Bounds on Li₃He⁹⁺ (line with spacings R, 2R/3 and R, R = 1 bohr) carried over from other molecules

Two electrons move in the continuum around fixed nuclei: Li(1), Li(2), He and Li(3) lie on a line in that order, with spacings R, 2R/3 and R, where R = 1. In atomic units Ĥ = h₁ + h₂ + 1/r₁₂, with h = −∇²/2 − 3/r_Li(1) − 3/r_Li(2) − 2/r_He − 3/r_Li(3). Energies omit the nuclear repulsion, 6/0.667 + 6/1 + 9/1 + 6/1.667 + 9/1.667 + 9/2.667 ≈ 36.37. The point group is C∞v, of whose rotations about the z axis only multiples of 45° are used to sort the states. How well do certified results for other charges and sizes bound the energy E of its lowest singlet and triplet, with no new integral?

Bounds are rounded outwards (lower ones down, upper ones up), with L/κ and its weighted sum rounded down and the cost of missing charge up. Percentages come from the printed numbers.

Let another molecule have the certified lower bound L, and fit on some of these centres when enlarged κ times. Scaling gives κT − ΣZ/r + 1/r₁₂ ≥ L/κ with its charges Z, where T is the kinetic energy. From a library of solved molecules of comparable charge and size, a linear program picks some, with weights w that use no more repulsion than Ĥ has (Σw ≤ 1), and leave a share t = 1 − Σwκ ≥ 0 of T. If charges totalling z are missing once w is rounded down, they and tT are bounded like a hydrogenic atom, which costs z²/t for singlets and 5z²/(8t) for triplets. Then E is at least Σ wL/κ less that cost. Each row names a molecule, its charges and the centres that it is put on, and κ is the first two centres' distance here over that in the molecule (rounded up if irrational).

singlets of diatomics | L | κ | Z at Li(1) | Z at Li(2) | Z at He | Z at Li(3) | L/κ | w
Be₂⁶⁺ (4, 4) on Li(1), Li(2) | −20.757 | 1/1.5 = 2/3 | 4 | 4 | 0 | 0 | −31.136 | 0.125
Be₂⁶⁺ (4, 4) on Li(1), He | −18.805 | 1.666667/2.5 ≈ 2/3 | 4 | 0 | 4 | 0 | −28.208 | 0.03
B₂⁸⁺ (5, 5) on Li(1), He | −29.508 | 1.666667/2 ≈ 5/6 | 5 | 0 | 5 | 0 | −35.410 | 16/45
C₂¹⁰⁺ (6, 6) on Li(1), He | −43.354 | 1.666667/1.5 ≈ 10/9 | 6 | 0 | 6 | 0 | −39.019 | 1/60
C₂¹⁰⁺ (6, 6) on Li(2), Li(3) | −43.354 | 1.666667/1.5 ≈ 10/9 | 0 | 6 | 0 | 6 | −39.019 | 5/12
F₂¹⁶⁺ (9, 9) on Li(1), Li(3) | −94.620 | 2.666667/1.25 ≈ 32/15 | 9 | 0 | 0 | 9 | −44.354 | 1/18
weighted sum |  | 2699/2700 | 1349/450 | 3 | 899/450 | 3 | −36.7009 | 1799/1800

With z = 1/450 + 1/450 and t = 1/2700, E ≥ −36.7009 − 0.0534 = −36.7543.

singlets of up to three centres | L | κ | Z at Li(1) | Z at Li(2) | Z at He | Z at Li(3) | L/κ | w
Li₂He⁶⁺ (3, 2, 3) on Li(2), He, Li(3) | −14.731 | 0.666667/1 ≈ 2/3 | 0 | 3 | 2 | 3 | −22.097 | 0.078
Li₂He⁶⁺ (3, 2, 3) on He, Li(2), Li(1) | −14.731 | 0.666667/1 ≈ 2/3 | 3 | 2 | 3 | 0 | −22.097 | 0.578
O₂¹⁴⁺ (8, 8) on Li(1), He | −76.025 | 1.666667/1.25 ≈ 4/3 | 8 | 0 | 8 | 0 | −57.019 | 0.007
O₂¹⁴⁺ (8, 8) on Li(2), Li(3) | −76.025 | 1.666667/1.25 ≈ 4/3 | 0 | 8 | 0 | 8 | −57.019 | 0.2
O₂¹⁴⁺ (8, 8) on Li(1), He | −79.077 | 1.666667/1 ≈ 5/3 | 8 | 0 | 8 | 0 | −47.447 | 0.005
F₂¹⁶⁺ (9, 9) on Li(1), Li(3) | −94.620 | 2.666667/1.25 ≈ 32/15 | 9 | 0 | 0 | 9 | −44.354 | 0.128
weighted sum |  | 14921/15000 | 2.982 | 2.99 | 1.986 | 2.986 | −32.2132 | 0.996

With z = 0.018 + 0.01 + 0.014 + 0.014 and t = 79/15000, E ≥ −32.2132 − 0.5955 = −32.8087.

singlets of up to four centres | L | κ | Z at Li(1) | Z at Li(2) | Z at He | Z at Li(3) | L/κ | w
He₄⁶⁺ (2, 2, 2, 2) on Li(1), Li(2), He, Li(3) | −13.291 | 1/1.25 = 0.8 | 2 | 2 | 2 | 2 | −16.614 | 5/28
Li₃H⁸⁺ (3, 3, 1, 3) on Li(1), Li(2), He, Li(3) | −20.256 | 1/1 = 1 | 3 | 3 | 1 | 3 | −20.256 | 0.5
Be₄¹⁴⁺ (4, 4, 4, 4) on Li(1), Li(2), He, Li(3) | −47.497 | 1/0.8 = 1.25 | 4 | 4 | 4 | 4 | −37.998 | 2/7
weighted sum |  | 1 | 3 | 3 | 2 | 3 | −23.9514 | 27/28

No charge is missing, so E ≥ −23.9514. From above, the library's best singlet trial function for this shape, that of Li₂He₂⁸⁺ (3, 3, 2, 2) on Li(1), Li(2), He, Li(3), with κ = 1, has T ≤ 8.531, 1/r₁₂ ≤ 1.576 and Σ1/r ≥ 2.341 at Li(1), 5.317 at Li(2), 3.267 at He and 1.271 at Li(3), so E ≤ 8.531 + (1.576 − 3·2.341 − 3·5.317 − 2·3.267 − 3·1.271) ≤ −23.214.

triplets of diatomics | L | κ | Z at Li(1) | Z at Li(2) | Z at He | Z at Li(3) | L/κ | w
Be₂⁶⁺ (4, 4) on Li(1), Li(2) | −20.686 | 1/1.5 = 2/3 | 4 | 4 | 0 | 0 | −31.029 | 0.125
Be₂⁶⁺ (4, 4) on Li(1), He | −18.805 | 1.666667/2.5 ≈ 2/3 | 4 | 0 | 4 | 0 | −28.208 | 0.03
B₂⁸⁺ (5, 5) on Li(1), He | −29.508 | 1.666667/2 ≈ 5/6 | 5 | 0 | 5 | 0 | −35.410 | 16/45
C₂¹⁰⁺ (6, 6) on Li(1), He | −43.352 | 1.666667/1.5 ≈ 10/9 | 6 | 0 | 6 | 0 | −39.017 | 1/60
C₂¹⁰⁺ (6, 6) on Li(2), Li(3) | −43.352 | 1.666667/1.5 ≈ 10/9 | 0 | 6 | 0 | 6 | −39.017 | 5/12
F₂¹⁶⁺ (9, 9) on Li(1), Li(3) | −94.619 | 2.666667/1.25 ≈ 32/15 | 9 | 0 | 0 | 9 | −44.353 | 1/18
weighted sum |  | 2699/2700 | 1349/450 | 3 | 899/450 | 3 | −36.6866 | 1799/1800

With z = 1/450 + 1/450 and t = 1/2700, E ≥ −36.6866 − 0.0334 = −36.7200.

triplets of up to three centres | L | κ | Z at Li(1) | Z at Li(2) | Z at He | Z at Li(3) | L/κ | w
Li₂He⁶⁺ (3, 2, 3) on Li(2), He, Li(3) | −14.622 | 0.666667/1 ≈ 2/3 | 0 | 3 | 2 | 3 | −21.933 | 0.152
Li₂He⁶⁺ (3, 2, 3) on He, Li(2), Li(1) | −14.622 | 0.666667/1 ≈ 2/3 | 3 | 2 | 3 | 0 | −21.933 | 0.391
Li₃⁷⁺ (3, 3, 3) on He, Li(2), Li(1) | −19.172 | 0.666667/0.8 ≈ 5/6 | 3 | 3 | 3 | 0 | −23.007 | 0.173
F₂¹⁶⁺ (9, 9) on Li(1), Li(3) | −94.619 | 2.666667/1.25 ≈ 32/15 | 9 | 0 | 0 | 9 | −44.353 | 0.144
F₂¹⁶⁺ (9, 9) on Li(2), Li(3) | −94.619 | 1.666667/1.25 ≈ 4/3 | 0 | 9 | 0 | 9 | −70.965 | 0.137
weighted sum |  | 29881/30000 | 2.988 | 2.99 | 1.996 | 2.985 | −31.9989 | 0.997

With z = 0.012 + 0.01 + 0.004 + 0.015 and t = 119/30000, E ≥ −31.9989 − 0.2649 = −32.2638.

triplets of up to four centres | L | κ | Z at Li(1) | Z at Li(2) | Z at He | Z at Li(3) | L/κ | w
He₄⁶⁺ (2, 2, 2, 2) on Li(1), Li(2), He, Li(3) | −12.277 | 1/1.25 = 0.8 | 2 | 2 | 2 | 2 | −15.347 | 5/28
Li₃H⁸⁺ (3, 3, 1, 3) on Li(1), Li(2), He, Li(3) | −19.060 | 1/1 = 1 | 3 | 3 | 1 | 3 | −19.060 | 0.5
Be₄¹⁴⁺ (4, 4, 4, 4) on Li(1), Li(2), He, Li(3) | −43.687 | 1/0.8 = 1.25 | 4 | 4 | 4 | 4 | −34.950 | 2/7
weighted sum |  | 1 | 3 | 3 | 2 | 3 | −22.2563 | 27/28

No charge is missing, so E ≥ −22.2563. From above, the library's best triplet trial function for this shape, that of Li₂He₂⁸⁺ (3, 2, 3, 2) on Li(3), He, Li(2), Li(1), with κ = 1, has T ≤ 9.458, 1/r₁₂ ≤ 0.749 and Σ1/r ≥ 3.321 at Li(3), 3.080 at He, 3.802 at Li(2) and 1.407 at Li(1), so E ≤ 9.458 + (0.749 − 3·3.321 − 2·3.080 − 3·3.802 − 3·1.407) ≤ −21.543.

Solving this system directly shows the losses. In brackets is each bound's distance from the direct upper bound, relative to the ionization energy (the ion's ground energy, from a separate trial function, less this level's upper bound: −12.490 + 23.281 = 10.791 for ¹Σ⁺, −12.490 + 21.785 = 9.295 for ³Σ⁺):

spin | direct enclosure | direct, without electron repulsion | carried lower bounds | carried upper bound
singlet | [−23.28246, −23.28139] | −25.008 (16%) | −36.7543 (125%), −32.8087 (88%), −23.9514 (6.2%) | −23.214 (0.62%)
triplet | [−21.78860, −21.78579] | −22.622 (9.0%) | −36.7200 (161%), −32.2638 (113%), −22.2563 (5.1%) | −21.543 (2.6%)

The carried bounds alone put the triplet at least 0.9577 above the singlet.